An organic radical with 9 nuclei, in a field

An electron spin 1/2 has H = 60 Sᶻ + Σ A S·I (model values, MHz) with 2 × ¹³C (I = 1/2, A = 30), 4 × ¹⁹F (I = 1/2, A = 12) and 3 × ¹H (I = 1/2, A = 4). Bound the lowest energy E at M = Sᶻ + Σ Iᶻ = −3, 0 and 1.

Bounds are rounded outwards (lower ones down, upper ones up), and the pieces' minima and the coefficients in Hψ/ψ are rounded down. Gains and percentages come from the printed bounds.

A star of bonds has no sign problem, so by Perron–Frobenius each group's total spin K is maximal in the lowest state, K = (1, 2, 3/2). Give each a piece A S·K + βSᶻ − μm, with m = Sᶻ + Kᶻ. These sum to H − μM if Σβ = 60 + 2μ, and then E ≥ μM + the sum of their minima. Their lower Breit–Rabi levels are −A/4 − μm − ½√(A²(K+½)² + 2Aβm + β²), or AK/2 ± β/2 − μm in the stretched states m = ±(K+½). With μ = 0, β = (41, 14, 5) gives E ≥ −42.629 − 23.000 − 6.679 = −72.308 at every M.

Barta's bound is E ≥ min Hψ/ψ for any ψ > 0, with the off-diagonal elements made negative. View a group as 2K qubits with n up, and take ψ = Π zⁿ. To the diagonal energy, flip-flops add −Σ|A|z(2K − n)/2 with the electron up, and −Σ|A|n/(2z) with it down.

M = −3. The basis state Sᶻ = −1/2, Kᶻ = (1, −2, −3/2) gives E ≤ −(60 + 30×1 − 12×2 − 4×3/2)/2 = −30. With μ = −6 the minima are:
  A = 30, β = 19, at m = −1/2: −7.5 − 3 − ½√(45² − 570 + 19²) ≥ −31.808
  A = 12, β = 26, at m = −3/2: −3 − 9 − ½√(30² − 936 + 26²) ≥ −24.650
  A = 4, β = 3, at m = −2 (stretched): 3 − 1.5 − 12 ≥ −10.500
So E ≥ −31.808 − 24.650 − 10.500 + 18 = −48.958. With z = (1.48, 0.314, 0.0864), Hψ/ψ is at least:
  electron up, Σn = 1: −52.455 + 37.2n₁ + 7.884n₂ + 2.172n₃, least at (0, 0, 1): −50.283
  electron down, Σn = 2: 0 − 25.136n₁ − 25.109n₂ − 25.149n₃, least at (0, 0, 2): −50.298
So E ≥ −50.298 by Barta. Diagonalizing 9 states certifies [−41.4294, −41.4293], with ⟨Kᶻ⟩ ≈ (0.39, −1.63, −1.48).

M = 0. The basis state Sᶻ = −1/2, Kᶻ = (1, 1, −3/2) gives E ≤ −(60 + 30×1 + 12×1 − 4×3/2)/2 = −48. With μ = −4 the minima are:
  A = 30, β = 17, at m = 1/2: −7.5 + 2 − ½√(45² + 510 + 17²) ≥ −32.071
  A = 12, β = 27, at m = 1/2: −3 + 2 − ½√(30² + 324 + 27²) ≥ −23.097
  A = 4, β = 8, at m = −2 (stretched): 3 − 4 − 8 ≥ −9.000
So E ≥ −32.071 − 23.097 − 9.000 = −64.168. With z = (1.8, 1.8, 1), Hψ/ψ is at least:
  electron up, Σn = 4: −103.2 + 42n₁ + 16.8n₂ + 4n₃, least at (0, 1, 3): −74.4
  electron down, Σn = 5: 0 − 23.334n₁ − 9.334n₂ − 4n₃, least at (2, 3, 0): −74.67
So E ≥ −74.67 by Barta. Diagonalizing 22 states certifies [−56.321, −56.320], with ⟨Kᶻ⟩ ≈ (0.83, 0.99, −1.42).

M = 1. The basis state Sᶻ = −1/2, Kᶻ = (1, 2, −3/2) gives E ≤ −(60 + 30×1 + 12×2 − 4×3/2)/2 = −54. With μ = −2.7 the minima are:
  A = 30, β = 26, at m = 1/2: −7.5 + 1.35 − ½√(45² + 780 + 26²) ≥ −35.650
  A = 12, β = 18, at m = 1/2: −3 + 1.35 − ½√(30² + 216 + 18²) ≥ −20.624
  A = 4, β = 10.6, at m = −1: −1 − 2.7 − ½√(8² − 84.8 + 10.6²) ≥ −8.485
So E ≥ −35.650 − 20.624 − 8.485 − 2.7 = −67.459. With z = (2, 2.9, 1), Hψ/ψ is at least:
  electron up, Σn = 5: −135.6 + 45n₁ + 23.4n₂ + 4n₃, least at (0, 2, 3): −76.8
  electron down, Σn = 6: 0 − 22.5n₁ − 8.069n₂ − 4n₃, least at (2, 4, 0): −77.276
So E ≥ −77.276 by Barta. Diagonalizing 20 states certifies [−60.0506, −60.0505], with ⟨Kᶻ⟩ ≈ (0.94, 1.93, −1.43).

Each bound's distance from the upper end of E's enclosure, relative to that end's gain below the basis state. The last two bounds optimize a log ψ that is quadratic in the n's:
M | gain | pieces | Barta | quadratic, lower | quadratic, upper
−3 | 11.4293 | 66% | 78% | −41.4294 (<0.01%) | −41.4293 (<0.01%)
0 | 8.32 | 94% | 221% | −57.24 (11%) | −56.301 (0.23%)
1 | 6.0505 | 122% | 285% | −60.37 (5.3%) | −60.0486 (0.031%)